Temple's inequality for a linear rotor in an axial field

(a) A linear rotor has H = L² + V with V = (1/4) cos²θ − (1/2) cos³θ, in units of its rotational constant. E₀ is its lowest energy with L_z = 1. Enclose E₀ from the mean and variance of H in simple states, with a proved bound on the next level.
(b) As in (a), with V = (1/4) cos²θ − cos³θ.
(c) As in (a), with V = (1/4) cos²θ − 2 cos³θ.

Bounds are rounded outwards (lower ones down, upper ones up), and energy variances are rounded up. Gaps and percentages come from the rounded numbers as printed.

(a) Writing ψ = f(θ) sin θ e^(iϕ) turns H into −∇² + V on f, where ∇²f = f″ + 3f′ cot θ, with weight sin³θ, and V gains the constant 2. With c = cos θ ∈ [−1, 1] and the constant 2 included, V = −c³/2 + c²/4 + 2.

Let E₁ be the next level in this sector. Without V, level n is n(n + 3). Since
  V − 7/4 = −c³/2 + c²/4 + 1/4 = (1 − c)[(1/2)(c + 1/4)² + 7/32] ≥ 0
min–max gives E₁ ≥ 4 + 7/4 = 23/4.

If E₁ ≥ ρ, then (H − E₀)(H − ρ) ≥ 0, so a state of mean energy η < ρ and variance σ² gives Temple's bounds η − σ²/(ρ − η) ≤ E₀ ≤ η. Take ρ = 23/4.

For f = 1 + c/15, (H − 2)f = −c⁴/30 − 29c³/60 + c²/4 + 4c/15. Averaging over the normalized measure, ⟨cⁿ⁺²⟩/⟨cⁿ⟩ = (n + 1)/(n + 5) and odd moments vanish, so ⟨c²⟩ = 1/5, ⟨c⁴⟩ = 3/35, ⟨c⁶⟩ = 1/21 and ⟨c⁸⟩ = 1/33. Then
  ‖f‖² = ⟨c²/225 + 2c/15 + 1⟩ = 1/1125 + 1 = 1126/1125
  (f, (H − 2)f) = ⟨−c⁵/450 − 59c⁴/900 − 7c³/15 + 241c²/900 + 4c/15⟩ = −59/10500 + 241/4500 = 151/3150
  ‖(H − 2)f‖² = ⟨c⁸/900 + 29c⁷/900 + 781c⁶/3600 − 467c⁵/1800 − 703c⁴/3600 + 2c³/15 + 16c²/225⟩ = 1/29700 + 781/75600 − 703/42000 + 16/1125 = 259/33000
so η = 2 + (151/3150)/(1126/1125) = 32283/15764 and σ² = (259/33000)/(1126/1125) − (755/15764)² < 0.00555. Thus E₀ ≥ 32283/15764 − 0.00555/(23/4 − 32283/15764) > 2.04639.

So 2.04639 ≤ E₀ ≤ 2.04790, a gap of 0.066% of the height above the bottom of the well (2.30). Numerically (uncertified) E₀ ≈ 2.047354. On the same scale the lower bound misses it by 0.042%, and the upper by 0.024%. By Eckart's inequality this state has a squared overlap of at least (ρ − η)/(ρ − E₀) ≥ (14590/3941)/(23/4 − 2.04639) ≥ 0.99959 with the true one.

(b) With c = cos θ ∈ [−1, 1] and the constant 2 included, V = −c³ + c²/4 + 2.

Without V, level n is n(n + 3). Since
  V − 5/4 = −c³ + c²/4 + 3/4 = (1 − c)[(c + 3/8)² + 39/64] ≥ 0
min–max gives E₁ ≥ 4 + 5/4 = 21/4.

Take ρ = 21/4.

For f = 1 + c/10, (H − 2)f = −c⁴/10 − 39c³/40 + c²/4 + 2c/5. Averaging over the normalized measure, ⟨cⁿ⁺²⟩/⟨cⁿ⟩ = (n + 1)/(n + 5) and odd moments vanish, so ⟨c²⟩ = 1/5, ⟨c⁴⟩ = 3/35, ⟨c⁶⟩ = 1/21 and ⟨c⁸⟩ = 1/33. Then
  ‖f‖² = ⟨c²/100 + c/5 + 1⟩ = 1/500 + 1 = 501/500
  (f, (H − 2)f) = ⟨−c⁵/100 − 79c⁴/400 − 19c³/20 + 29c²/100 + 2c/5⟩ = −237/14000 + 29/500 = 23/560
  ‖(H − 2)f‖² = ⟨c⁸/100 + 39c⁷/200 + 1441c⁶/1600 − 227c⁵/400 − 287c⁴/400 + c³/5 + 4c²/25⟩ = 1/3300 + 1441/33600 − 123/2000 + 4/125 = 8433/616000
so η = 2 + (23/560)/(501/500) = 28631/14028 and σ² = (8433/616000)/(501/500) − (575/14028)² < 0.012. Thus E₀ ≥ 28631/14028 − 0.012/(21/4 − 28631/14028) > 2.0372.

So 2.0372 ≤ E₀ ≤ 2.0410, a gap of 0.14% of the height above the bottom of the well (2.79). Numerically (uncertified) E₀ ≈ 2.04026. On the same scale the lower bound misses it by 0.11%, and the upper by 0.027%. By Eckart's inequality this state has a squared overlap of at least (ρ − η)/(ρ − E₀) ≥ (11254/3507)/(21/4 − 2.0372) ≥ 0.9988 with the true one.

(c) With c = cos θ ∈ [−1, 1] and the constant 2 included, V = −2c³ + c²/4 + 2.

Without V, level n is n(n + 3). Since
  V − 1/4 = −2c³ + c²/4 + 7/4 = (1 − c)[2(c + 7/16)² + 175/128] ≥ 0
min–max gives E₁ ≥ 4 + 1/4 = 17/4.

Take ρ = 17/4.

For f = 1 + c/4, (H − 2)f = −c⁴/2 − 31c³/16 + c²/4 + c. Averaging over the normalized measure, ⟨cⁿ⁺²⟩/⟨cⁿ⟩ = (n + 1)/(n + 5) and odd moments vanish, so ⟨c²⟩ = 1/5, ⟨c⁴⟩ = 3/35, ⟨c⁶⟩ = 1/21 and ⟨c⁸⟩ = 1/33. Then
  ‖f‖² = ⟨c²/16 + c/2 + 1⟩ = 1/80 + 1 = 81/80
  (f, (H − 2)f) = ⟨−c⁵/8 − 63c⁴/64 − 15c³/8 + c²/2 + c⟩ = −27/320 + 1/10 = 1/64
  ‖(H − 2)f‖² = ⟨c⁸/4 + 31c⁷/16 + 897c⁶/256 − 63c⁵/32 − 61c⁴/16 + c³/2 + c²⟩ = 1/132 + 299/1792 − 183/560 + 1/5 = 14087/295680
so η = 2 + (1/64)/(81/80) = 653/324 and σ² = (14087/295680)/(81/80) − (5/324)² < 0.0469. Thus E₀ ≥ 653/324 − 0.0469/(17/4 − 653/324) > 1.9944.

So 1.9944 ≤ E₀ ≤ 2.0155, a gap of 0.56% of the height above the bottom of the well (3.76). Numerically (uncertified) E₀ ≈ 2.01179. On the same scale the lower bound misses it by 0.46%, and the upper by 0.099%. By Eckart's inequality this state has a squared overlap of at least (ρ − η)/(ρ − E₀) ≥ (181/81)/(17/4 − 1.9944) ≥ 0.9906 with the true one.